A Landau-level droplet of nine bosons at L = 28 with V₀, V₂ and V₄ repulsion: bounds from smaller clusters

Nine bosons in the plane are restricted to one Landau level, with orbitals of angular momentum 0, 1, 2, … and total angular momentum L = 28, which leaves 2,194 states. A pair of relative angular momentum m (even) has the energy V_m = 1 at m = 0, 0.5 at m = 2, 0.25 at m = 4 and 0 beyond. Bound the least interaction energy E.

Bounds are rounded outwards (lower ones down, upper ones up), the certificate's constant down, and the first term of each S(x) up. Gaps come from the printed numbers.

The energy is Σ V_m n_m, where n_m ≥ 0 is the mean number of pairs with that m, so conditions on the n_m bound it from below. The m of the 36 pairs sum to 9/2 times the part of L that isn't in the centre of mass, so Σ m n_m ≤ 9·28/2 = 126, a mean m ≤ 7/2. The optimum, on the convex hull of V_m, is n₂ = 22.5 and n₆ = 13.5, with V₂ = 0.5 and V₆ = 0, so E ≥ 22.5·0.5 + 13.5·0 → 11.25.

The guiding-centre structure factor at wave number √x is a mean square. Averaged over directions, that says S(x) = 4.5 exp(x/2) + Σ n_m L_m(x) ≥ 0, with Laguerre's L_m. With the first term rounded up, that optimum has S(1) ≈ 7.42 + 22.5·(−0.500) + 13.5·(−0.257) ≈ −7.3. Imposing it at 19 points up to x = 5 gives 12.48, at n₀ ≈ 4.96, n₂ ≈ 15.07 and n₆ ≈ 15.98 (rounded afterwards). The rounded certificate is V_m ≥ 0.7884 − 0.115 m + 0.211 L_m(0.8) for m = 0, 2, …, 28, so E ≥ 36·0.7884 − 0.115·126 − 0.211·6.72 ≥ 12.47. The unrounded certificate, which isn't printed, proves the stronger 12.48.

Clusters give another bound. Let e_k(M) be the least energy of k particles with angular momentum M. Any k of the nine have the same energy per pair as the whole, and a mean internal M ≤ 28(k − 1)/8, so the lower convex hull of e_k over all M ≤ 28 bounds that energy. Only M near the mean are listed, but the hull also takes in the others, bounded by diagonalization or by the hull for k − 1.
k = 3, mean M ≤ 7: for M = 2 to 12, e₃ ≥ 2.25, 1.875, 1.7812, 1.5468, 1.125, 1.1249, 0.8437, 0.5856, 0.5856, 0.5833, 0.2267. The hull rests on M = 6 and 9, so E ≥ (36/3)·[(2/3)·1.125 + (1/3)·0.5856] ≥ 11.34.
k = 4, mean M ≤ 21/2: for M = 6 to 15, e₄ ≥ 3.3454, 3.0937, 2.683, 2.4776, 2.3307, 2.0061, 1.669, 1.669, 1.4866, 1.2941. The hull rests on M = 8 and 12, so E ≥ (36/6)·[(3/8)·2.683 + (5/8)·1.669] ≥ 12.29.
k = 5, mean M ≤ 14: for M = 9 to 19, e₅ ≥ 5.2526, 4.8575, 4.608, 4.1431, 3.9906, 3.6121, 3.2369, 3.2259, 3.0476, 2.6609, 2.6041. The hull rests on M = 12 and 15, so E ≥ (36/10)·[(1/3)·4.1431 + (2/3)·3.2369] ≥ 12.74.
k = 6, mean M ≤ 35/2: for M = 13 to 22, e₆ ≥ 7.3401, 6.781, 6.3152, 6.1342, 5.7239, 5.2382, 5.2382, 4.8687, 4.6007, 4.3414. The hull rests on M = 15 and 18, so E ≥ (36/15)·[(1/6)·6.3152 + (5/6)·5.2382] ≥ 13.00.
k = 7, mean M ≤ 21: for M = 16 to 26, e₇ ≥ 10.0242, 9.4981, 8.9408, 8.7783, 8.2436, 7.6981, 7.6571, 7.416, 6.8832, 6.7263, 6.3913. The hull rests on M = 21, so E ≥ (36/21)·7.6981 ≥ 13.19.

From above, the best single configuration, in the orbitals 0¹ 3⁷ 7¹ (exponents are occupations), has n₀, n₂, …, n₁₄ ≈ 9.97, 9.84, 6.02, 8.20, 0.33, 1.64, 0, 0 and, from all its unrounded n_m, E ≤ 16.40. Diagonalization gives 7.09, 11.44, 4.60, 10.29, 1.60, 0.78, 0.17, 0.02 and E ≤ 13.97.
bound | largest matrix | E ≥ | gap/13.97 | time
pairs | 1 | 11.25 | 19% | –
pairs and S(x) | 1 | 12.48 | 11% | 7 ms
k = 3 | 19 | 11.34 | 19% | 10 ms
k = 4 | 54 | 12.29 | 12% | 20 ms
k = 5 | 333 | 12.74 | 8.8% | 0.1 s
k = 6 | 931 | 13.00 | 6.9% | 1 s
k = 7 | 1009 | 13.19 | 5.6% | 1 s

For L = 25 to 30, the best of these methods, rerun at each L (reaching k = 8, 8, 8, 7, 7 and 6, with clusters capped at 1,600 states), put E in [14.92, 15.38], [14.39, 14.69], [13.86, 13.98], [13.19, 13.97], [12.84, 13.58], [12.16, 12.96]. So it falls strictly on reaching L = 26 and 27, where the lowest state can't be a centre-of-mass excitation.